Young-diagram inequalities for the SU(4) comb with two-site teeth

For each n ∈ ℤ, the sites aₙ, bₙ and cₙ have four states (colours), P swaps two sites, and

H = Σₙ [−2 P(aₙ, aₙ₊₁) + P(aₙ, bₙ) + 4 P(bₙ, cₙ)].

Bound the ground-state energy per cell, e, in exact rationals.

Bounds and percentage ranges are rounded outwards (lower ends down, upper ends up). The gap and percentages come from the printed bounds.

Averaged over n, let x = ⟨P(aₙ, aₙ₊₁)⟩, y = ⟨P(aₙ, bₙ)⟩ and z = ⟨P(bₙ, cₙ)⟩, so that e = −2x + y + 4z. A block here is two groups of sites, with one coupling inside each and one between them. The sum P(A) of all swaps in a group equals Σ(column − row) over the boxes of its Young diagram, which has at most four rows and is written by row lengths. The swaps across are P(A; B) = P(A ∪ B) − P(A) − P(B), and α⊗β → γ gives the diagrams of A, B and A ∪ B. A block's lowest level is a linear inequality on the means, and a linear program combines these.

Single bonds give x ≤ 1, y ≥ −1 and z ≥ −1, so e ≥ −2 − 1 − 4 = −7. Such blocks of three, four, five or six gain nothing in x, y and z alone.

All two-group blocks of up to six among seven consecutive sites (ordered a₁, b₁, c₁, a₂, …), with 15 unknowns, stay at −7.

From above, take products of antisymmetrized blocks. A swap is −1 inside one, and between blocks its mean is the chance of equal colours. Periods of 1, 2, 3 and 4 cells were searched.
- Single sites, repeated every cell: give colour 1 to a₁, c₁ and colour 2 to b₁. Then x = 1, y = 0 and z = 0, so e ≤ −2.
- Pairs, repeated every cell: antisymmetrize b₁c₁ in colours {1, 2}; give colour 3 to a₁. Then x = 1, y = 0 and z = −1, so e ≤ −6.
- Up to four sites: nothing lower was found.

Numerically, weighted clusters of 8 sites certify e ≥ −6.490 (2 s for the best cluster tried), and a matrix-product state of bond dimension 32 certifies e ≤ −6.368 (5 s). The gap between the rational bounds −7 and −6 is 1.00, about 14% of the best upper bound's depth below the infinite-temperature energy of 0.75. By the numerical bounds, the rational lower bound's own error is 51 to 64% of that gap.

The matrix-product state has x = 0.861, y = −0.654 and z = −0.998 (uncertified). Its excess over −7 is the sum of each inequality's slack times its multiplier:

inequality | slack | multiplier | product
x ≤ 1 | 0.139 | 2 | 0.278
y ≥ −1 | 0.346 | 1 | 0.346
z ≥ −1 | 0.002 | 4 | 0.008

These products, from the rounded means, add up to 0.632.